A stack of six layers of electrons and holes

Fermions with the Coulomb interaction fill parallel planes, each with density 1/(πr_s²) and a neutralizing background in that plane, with no tunnelling. In Hartree units, we bound the ground-state energy per particle, ε, for d = 0.5, 1 and 2.

Layer | Height z | Charge | r_s | Flavours | Principal masses
1 | 0 | −1 | 1.5 | 2 | 0.5, 1
2 | d | −1 | 1 | 2 | 1
3 | 2d | 1 | 1 | 2 | 5
4 | 3d | −1 | 0.8 | 1 | 0.5
5 | 5d | 1 | 1 | 2 | 2, 8
6 | 6d | 1 | 0.8 | 4 | 1, 5

Bounds on ε are rounded outwards (lower ones down, upper ones up). Gaps and the trial's gain come from the printed numbers.

A layer with ν flavours has kinetic energy at least t = 1/(ν m r_s²), and its Fermi sea has the exchange energy −8/(3π√ν r_s), with m the masses' geometric mean and exchange reduced by the ellipse. From above, each layer is independently a sea, a polarized sea or a crystal (a polarized determinant of Gaussians on a triangular lattice). Let x be its share of the particles.

Layer | Share x | t | Exchange | Best state | Kinetic | Potential
1 | 64/946 | 0.3143 | −0.397 | sea | 0.3143 | −0.3972
2 | 144/946 | 0.5000 | −0.600 | sea | 0.5000 | −0.6002
3 | 144/946 | 0.1000 | −0.600 | crystal | 0.2519 | −0.9167
4 | 225/946 | 3.1250 | −1.06 | sea | 3.1250 | −1.0610
5 | 144/946 | 0.1250 | −0.583 | polarized | 0.2500 | −0.8240
6 | 225/946 | 0.1747 | −0.510 | sea | 0.1747 | −0.5098
So Σxt = 0.9164 and ε ≤ 0.202.

From below (Onsager, Lieb–Narnhofer), smear each charge of layer i, and its background, over a ball of radius Rᵢ, and let zᵢⱼ be the layers' distances. By Newton's theorem that can only lower repulsion, and leaves attraction alone if Rᵢ + Rⱼ ≤ zᵢⱼ. The smeared energy is positive, once the self-energies 3x/(5R) are added. A sheet's potential is −2πn|z|, so unsmearing the backgrounds costs xᵢ⟨|zᵢⱼ + h − h′| − zᵢⱼ⟩/r_s,j² for each ordered pair of layers, h and h′ being heights in their balls. Within a layer that's 18xR/(35r_s²). For hollow shells 3/5 and 18/35 become 1/2 and 2/3.

d = 0.5 | 1 | 2 | 3 | 4 | 5 | 6
R | 0.803 | 0.303 | 0.197 | 0.303 | 0.697 | 0.739
R/r_s | 0.54 | 0.30 | 0.20 | 0.38 | 0.70 | 0.92
self-energy | 0.0506 | 0.3014 | 0.4636 | 0.4710 | 0.1310 | 0.1931
own background | 0.0124 | 0.0237 | 0.0154 | 0.0579 | 0.0546 | 0.1412
Opposite charges about touch for 1–3 (0.803 + 0.197 ≤ 1), 2–3 (0.303 + 0.197 ≤ 0.5), 3–4 (0.197 + 0.303 ≤ 0.5) and 4–5 (0.303 + 0.697 ≤ 1). The overlap 5–6 (0.697 + 0.739 > 0.5) costs 0.0293 and 1–2 (0.803 + 0.303 > 0.5) costs 0.0040. So ε ≥ 0.9164 − 1.6107 − 0.3052 − 0.0333, which certifies −1.033.

d = 1 | 1 | 2 | 3 | 4 | 5 | 6
R | 1.25 | 0.58 | 0.42 | 0.58 | 0.95 | 0.82
R/r_s | 0.83 | 0.58 | 0.42 | 0.73 | 0.95 | 1.0
self-energy | 0.0325 | 0.1575 | 0.2175 | 0.2460 | 0.0961 | 0.1740
own background | 0.0193 | 0.0454 | 0.0329 | 0.1109 | 0.0744 | 0.1567
Opposite charges about touch for 2–3 (0.58 + 0.42 ≤ 1) and 3–4 (0.42 + 0.58 ≤ 1). The overlap 5–6 (0.95 + 0.82 > 1) costs 0.0058 and 1–2 (1.25 + 0.58 > 1) costs 0.0026. So ε ≥ 0.9164 − 0.9236 − 0.4396 − 0.0084, which certifies −0.456.

d = 2 | 1 | 2 | 3 | 4 | 5 | 6
R | 1.58 | 1 | 1 | 0.86 | 1.08 | 0.86
R/r_s | 1.1 | 1.0 | 1.0 | 1.1 | 1.1 | 1.1
self-energy | 0.0257 | 0.0913 | 0.0913 | 0.1659 | 0.0846 | 0.1659
own background | 0.0244 | 0.0783 | 0.0783 | 0.1644 | 0.0845 | 0.1644
Opposite charges about touch for 2–3 (1 + 1 ≤ 2). The overlap 1–2 (1.58 + 1 > 2) costs 0.0001. So ε ≥ 0.9164 − 0.6247 − 0.5943 − 0.0001, which certifies −0.303.

ε ≥ | d = 0.5 | d = 1 | d = 2
equal shells | −1.289 (R = 0.25) | −0.494 (R = 0.5) | −0.365 (R = 0.78)
unequal shells | −0.880 | −0.430 | −0.350
unequal balls | −1.033 | −0.456 | −0.303
best gap/0.714, the trial's gain over Σxt | 152% | 89% | 71%